A spin-6 Bose gas with collision energies 5, 7, 7, 0, 2, 0, 2: bounds for all particle numbers

N bosons of spin f = 6 share one spatial mode, so each has 13 states. With n_F the number of pairs of total spin F = 0, 2, 4, 6, 8, 10, 12,
H = 5 n₀ + 7 n₂ + 7 n₄ + 2 n₈ + 2 n₁₂.
Bound the ground-state energy E_N for every N, and the energy per pair e = lim 2E_N/N².

Bounds are rounded outwards (lower ones down, upper ones up), and the certificate's constant and x_F terms down. Gaps and percentages come from the printed numbers.

The energy per pair is linear in the fractions x_F of pairs with each F, and any condensate bounds it from above. In one Zeeman state the x_F are squared Clebsch–Gordan coefficients, and the energies are about 2 for |6⟩, 1.043 for |5⟩, 1.497 for |4⟩, 1.080 for |3⟩, 2.369 for |2⟩, 2.739 for |1⟩ and 2.685 for |0⟩. The lowest has x = (0, 0, 0, 0, 0, 11/23, 12/23). Among all superpositions of two Zeeman states, the following have the two lowest interior minima. The state √p |5⟩ + √(1 − p) |0⟩ has at most (24/23) p² + 2.6847 (1 − p)² + (112/437) p(1 − p), which is at most 0.803 at p = 0.736. The state √p |6⟩ + √(1 − p) |3⟩ has 2 p² + (472/437) (1 − p)² + (20/23) p(1 − p), which is 3302/3703 ≤ 0.892 at p = 47/161. Varying all 13 amplitudes gives e ≤ 0.706, with x ≈ (0.0398, 0.0003, 0.0007, 0.2791, 0.0016, 0.4303, 0.2482).

For k = 1, …, 12, the rank-k multipole's square, N + 2 Σ R_k(F) n_F with the 6j symbol R_k(F) = 13{6 6 F; 6 6 k}, isn't negative. So G_k = Σ R_k(F) x_F ≥ −1/(N − 1), which tends to 0. Minimizing over the x_F under such conditions bounds e from below. Start from e ≥ 0 at x₆ = 1, and each time impose the violated one that gains most. Only the closest runners-up are named.
1. G₂ = (770 x₀ + 609 x₂ + 280 x₄ − 105 x₆ − 370 x₈ − 275 x₁₀ + 484 x₁₂)/770 is −3/22 there. Imposing G₂ ≥ 0 gives e ≥ 0.356, at x₆ = 484/589 and x₁₂ = 105/589. In its place, G₄ (which was −0.27) would give 0.162, G₁ (which was −0.50) would give no gain and G₅ (which was −0.17) would give no gain.
2. G₄ = (47124 x₀ + 17136 x₂ − 17297 x₄ − 12600 x₆ + 16542 x₈ − 1584 x₁₀ + 9801 x₁₂)/47124 is −0.183 there. Imposing G₄ ≥ 0 gives e ≥ 0.640, at x₆ = 121/646, x₁₀ = 385/782 and x₁₂ = 140/437. In its place, G₈ (which was −0.27) would give 0.640, G₁ (which was −0.26) would give 0.480 and G₅ (which was −0.13) would give 0.480.
All 12 now hold. As Σ x_F = 1,
5 x₀ + 7 x₂ + 7 x₄ + 2 x₈ + 2 x₁₂ ≥ 0.6404 + 1.648 G₂ + 1.556 G₄ + 1.1556 x₀ + 4.4903 x₂ + 6.3314 x₄ + 1.6052 x₈,
so for every N, 0.6404 N(N − 1) − 3.204 N ≤ 2E_N ≤ 0.706 N(N − 1). This certificate is rounded.

Unrounded, the best condensate has, for k ≤ 8, G₁ ≈ 0.17, G₂ ≈ 0.0038, G₃ ≈ 0.00034, G₄ ≈ 0.0028, G₅ ≈ 0.079, G₆ ≈ 0.33, G₇ ≈ 0.060, G₈ ≈ 0.0021. With its energy rounded up to 0.706, the excess of 0.0656 over 0.6404 comes from the certificate's terms (multiplier times value in the unrounded state), led by 1.1556·0.0398 for x₀ (70%), 1.648·0.00382 for G₂ (10%), 6.3314·0.000686 for x₄ (7%), 1.556·0.00275 for G₄ (7%) and 1.6052·0.00162 for x₈ (4%).

Any q of the bosons have at least the q-particle ground energy, so that energy per pair also bounds e. It can be taken for the plain H, or after subtracting the best multiples of the G_k.
q | levels | e ≥, plain | e ≥, with G_k | gap | time
2 | 7 | 0.000 | 0.640 | 4.9% | 1 ms
3 | 25 | 0.000 | 0.640 | 4.9% | 0.1 s
4 | 86 | 0.361 | 0.640 | 4.9% | 0.2 s
6 | 676 | 0.514 | 0.640 | 4.9% | 1 s
Gaps are shares of 187/91 − 0.706, the gain over the mean pair energy. So 0.640 ≤ e ≤ 0.706. With the energy capped at that upper bound, the linear program proves that the optimal condensate has x₀ ≤ 0.057 and a spin per boson, √(42 G₁), of 1.92 to 3.98.

At finite N, the bounds on E_N are:
N | ≥ (same certificate) | ≥ (linear program at this N) | ≤ (diagonalization) | ≤ (condensate)
4 | −2.6 | 0.0 | 2.2 | 4.3
5 | −1.7 | 0.0 | 4.4 | 7.1
6 | −0.1 | 0.4 | 7.8 | 10.6
8 | 5.1 | 5.1 | 16.1 | 19.8
9 | 8.6 | 8.6 | 21.5 | 25.5